Rydberg blockade on a 14-site patch of the honeycomb lattice, at detuning Δ = 1

14 atoms sit on a triangular grid of spacing 1 (dots are empty):
 .   .   .   1   .   .
   .   2   3   .   .   .
 4   5   .   6   7   .
   .   8   9   .  10  11
 .   .   .  12  13   .
   .   .  14   .   .   .
A radius of 1.3 blockades 15 pairs: 1–3, 2–3, 2–5, 3–6, 4–5, 5–8, 6–7, 6–9, 7–10, 8–9, 9–12, 10–11, 10–13, 12–13, 12–14. No such pair may be doubly excited. In units of half the Rabi frequency, H = −Σ σˣᵢ − Δk on the allowed configurations, where k counts excited atoms and Δ = 1. Bound the lowest energy E₀.

Bounds, including those on Hψ/ψ, ⟨k⟩ and the cliques' levels, are rounded outwards (lower ones down, upper ones up). Widths come from the printed bounds.

Keeping the blockade only inside the cliques {1,3}, {2}, {4,5}, {6,7}, {8,9}, {10,11}, {12,14}, {13} enlarges the space, which can only lower the energy. Each clique is then a superatom whose drive grows as √size, with lowest level −(1 + √(1 + 4×2))/2 = −2 and −(1 + √(1 + 4×1))/2 > −1.619, so E₀ ≥ −6×2 − 2×1.619 = −15.238.

Off-diagonal elements are ≤ 0, so E₀ ≥ min Hψ/ψ for any ψ > 0 (Barta). The N(k) configurations with k excitations leave at most F(k) atoms free to be excited. Take ψ = 1.1ᵏ. Then Hψ/ψ (last column) is lowest for an excited set that leaves the most free:
k | N | such a set | its free atoms | F | −k/1.1 − k − 1.1F ≥
0 | 1 | {} | {1…14} | 14 | −15.4
1 | 14 | {1} | {2,4…14} | 12 | −15.11
2 | 76 | {1,2} | {4,6…14} | 10 | −14.82
3 | 206 | {1,2,4} | {6…14} | 9 | −15.63
4 | 302 | {1,2,4,8} | {6,7,10…14} | 7 | −15.34
5 | 248 | {1,2,4,6,8} | {10…14} | 5 | −15.05
6 | 117 | {1,2,4,11,13,14} | {6,7,8,9} | 4 | −15.86
7 | 30 | {1,2,4,7,11,13,14} | {8,9} | 2 | −15.57
8 | 3 | {1,2,4,6,8,11,13,14} | {} | 0 | −15.28
So this ψ gives E₀ ≥ −15.86. From above, ψ = 1.4ᵏ weights the rows by N×1.96ᵏ ≈ 1, 27.4, 292, 1551, 4457, 7174, 6633, 3334, 653. The unrounded weights give ⟨k⟩ ≥ 5.278, so E₀ ≤ −(1 + 2/1.4)⟨k⟩ ≤ −12.81.

Now let ψ be any function of k. Barta gives E₀ ≥ −15.46 if every ratio r(k) = ψ(k+1)/ψ(k) has F(k)r(k) ≤ 15.46 − k − k/r(k−1). Rounding each down:
  r(0) = 15.46/14 → 1.104
  r(1) = (15.46 − 1 − 1/1.104)/12 → 1.129
  r(2) = (15.46 − 2 − 2/1.129)/10 → 1.168
  r(3) = (15.46 − 3 − 3/1.168)/9 → 1.099
  r(4) = (15.46 − 4 − 4/1.099)/7 → 1.117
  r(5) = (15.46 − 5 − 5/1.117)/5 → 1.196
  r(6) = (15.46 − 6 − 6/1.196)/4 → 1.11
  r(7) = (15.46 − 7 − 7/1.11)/2 → 1.076
and finally 15.46 − 8 − 8/1.076 ≈ 0.025 ≥ 0. This is a tridiagonal eigenproblem with squared off-diagonals (k+1)F(k) = 14, 24, 30, 36, 35, 30, 28, 16. Rayleigh's upper bound replaces F(k) by its mean (k+1)N(k+1)/N(k), giving 14, 2²×76/14 ≈ 21.7, 3²×206/76 ≈ 24.4, 4²×302/206 ≈ 23.5, 5²×248/302 ≈ 20.5, 6²×117/248 ≈ 17.0, 7²×30/117 ≈ 12.6, 8²×3/30 ≈ 6.40.

Or each excited atom brings its own factor:
atoms | neighbours | factor | true occupation ≈
1, 14 | 1: {3} | 1.34 | 0.69
4, 11 | 4: {5} | 1.34 | 0.71
2, 13 | 2: {3,5} | 1.34 | 0.68
7, 8 | 7: {6,10} | 1 | 0.47
3, 12 | 3: {1,2,6} | 0.62 | 0.01
5, 10 | 5: {2,4,8} | 0.62 | 0.01
6, 9 | 6: {3,7,9} | 1 | 0.19
Of the 997 configurations, none is worse than the first of these three:
  none excited, all free: −6×1.34 − 4×0.62 − 4×1 ≥ −14.520
  {1,2,4} excited, {6…14} free: −3 − 3/1.34 − 4×1 − 2×0.62 − 3×1.34 ≥ −14.499
  {1,2,4,8} excited, {6,7,10…14} free: −4 − 3/1.34 − 1/1 − 2×1 − 2×0.62 − 3×1.34 ≥ −14.499
So E₀ ≥ −14.520, against −15.86 with one factor.

Barta's and Rayleigh's bounds, each optimized separately, with parameters counted after symmetry and widths relative to the 5.623 that driving provably gains below −8:
  ψ(k), from the two tridiagonal eigenvalues (8 parameters): [−15.4561, −12.8554], 46%
  a factor per excited atom (7 parameters): [−14.4879, −13.6021], 16%
  × a function of k (14 parameters): [−14.4349, −13.6033], 15%
  × a factor per free atom (19 parameters, 0.1 s): [−13.7638, −13.6211], 2.5%
  × pair factors at distance 2 in the blockade graph (28 parameters, 0.1 s): [−13.7162, −13.6215], 1.7%
  eigenvector (all 997 configurations): [−13.6231, −13.6230]

Eigenvectors also give E₀ ≥ −12.2966 at Δ = 0.75 and −15.052 at 1.25. By concavity in Δ, the ground state's ⟨k⟩ lies between 4(13.623 − 12.2966) = 5.3056 and 4(15.052 − 13.623) = 5.716.